Bounds on the magnetization curve of the spin-1/2 Heisenberg antiferromagnet on the breathing pyrochlore lattice, J = (1/3, 1)

Spins 1/2 sit on the infinite breathing pyrochlore lattice. Its 3D cell has four sites (A1 to A4), and A2(0,0,1) is A2 shifted by (0,0,1) cells. Each cell's twelve bonds form two symmetry classes:
class 1, J₁ = 1/3: A1–A2, A1–A3, A1–A4, A2–A3, A2–A4, A3–A4 (making tetrahedra)
class 2, J₂ = 1: A1–A2(0,0,1), A1–A3(0,−1,0), A1–A4(−1,0,0), A2–A3(0,−1,−1), A2–A4(−1,0,−1), A3–A4(−1,1,0) (making tetrahedra)
H = Σ J Sᵢ·Sⱼ − h Σ Sᶻᵢ counts each bond once, with ħ = 1. Bound the ground-state energy per site e at every h ≥ 0, and the field h* at which all spins become polarized.

Decimal bounds and ranges are rounded outwards (lower ends down, upper ends up). Gaps come from the rounded bounds.

Let c₁, c₂ be the mean of ⟨S·S⟩ over each class, and m that of ⟨Sᶻ⟩. Then e = (1/2)c₁ + (3/2)c₂ − hm. A piece with total spin T has Tᶻ ≤ T, so any rising line under its levels, plotted against T, is an operator inequality in Tᶻ. Averaged over the piece's symmetry copies, it holds for these means in any state. S₁, S₂, … are a piece's spins as listed, and a sum of spins shares its letter with its quantum number.

The bond A1–A2 has levels −3/4, 1/4 at T = 0, 1, so c₁ ≥ max[−3/4, 2m − 3/4].
The bond A1–A2(0,0,1) likewise gives c₂ ≥ max[−3/4, 2m − 3/4].
(a) On the triangle {A1, A2(0,0,1), A4(−1,0,0)}, T = S₁+S₂+S₃ gives S₁·S₂ + S₁·S₃ + S₂·S₃ = (1/2)T(T+1) − 9/8. Its lowest level for each T is −3/4, 3/4 at T = 1/2, 3/2, and Tᶻ averages to 3m. So
  3c₂ ≥ max[−3/4, (9/2)m − 3/2].
(b) The triangle {A1, A2, A4} has the levels of (a), and Tᶻ averages to 3m. So
  3c₁ ≥ max[−3/4, (9/2)m − 3/2].

Minimizing e under these, with c₁ ≤ 1/4, c₂ ≤ 1/4 and |m| ≤ 1/2, gives a broken line:
h | optimal c₁, c₂ | optimal m | e ≥
0 to 3 | −1/4, −1/4 | 1/6 | −1/2 − (1/6)h
above 3 | 1/4, 1/4 | 1/2 | 1/2 − (1/2)h
As e is concave in h, and its slope is at least −1/2, only the corners need proof, each by a positive combination of the inequalities:
  h = 0: e = (3/2)c₂ + (1/2)c₁ ≥ −3/8 − 1/8 = −1/2
  h = 3: e = (3/4)(2c₂ − 3m) + (1/4)(2c₁ − 3m) ≥ −3/4 − 1/4 = −1

Trial states give upper bounds. In the cone state the spins have azimuth 0° at A1, 0° at A2, 180° at A3, 180° at A4 in every cell, and one polar angle θ. So e ≤ −(1/6) sin²θ + (1/2) cos²θ − (1/2)h cos θ, which is least at cos θ = (3/8)h, up to 1.
State 1 has each class-2 tetrahedron at its lowest level with T = Tᶻ = 0: c₁ = 0, c₂ = −1/4 and m = 0, so e ≤ −3/8.
State 2 has each class-2 tetrahedron at its lowest level with T = Tᶻ = 1, shared equally by its sites: c₁ = 1/16, c₂ = −1/12 and m = 1/4, so e ≤ −3/32 − (1/4)h.
State 3 has all spins up: c₁ = 1/4, c₂ = 1/4 and m = 1/2, so e ≤ 1/2 − (1/2)h.

The pieces are added one at a time below. Gaps are relative to 0.375, the size of the trial energy at h = 0. The last column is what the inequalities allow once e is at most the trial energy, before that is rounded.
h | e ≥ from bonds | with (a) | with (b) | e ≤ | gap | m over its saturated value
0 | −1.500 | −0.750 | −0.500 | −0.375 (state 1) | 33% | ≤ 0.42
0.5 | −1.500 | −0.750 | −0.584 | −0.375 (state 1) | 56% | ≤ 0.50
1 | −1.500 | −0.750 | −0.667 | −0.375 (state 1) | 78% | ≤ 0.63
1.5 | −1.500 | −0.834 | −0.750 | −0.468 (state 2) | 75% | ≤ 0.71
2 | −1.500 | −0.917 | −0.834 | −0.593 (state 2) | 64% | 0.09 to 0.82
2.5 | −1.500 | −1.000 | −0.917 | −0.752 (cone) | 44% | 0.20 to 0.99

Above h = 3 the lower bound equals the polarized state's energy, so h* ≤ 3. The cone is lower than that state up to h = 8/3. So 2.666 ≤ h* ≤ 3.000.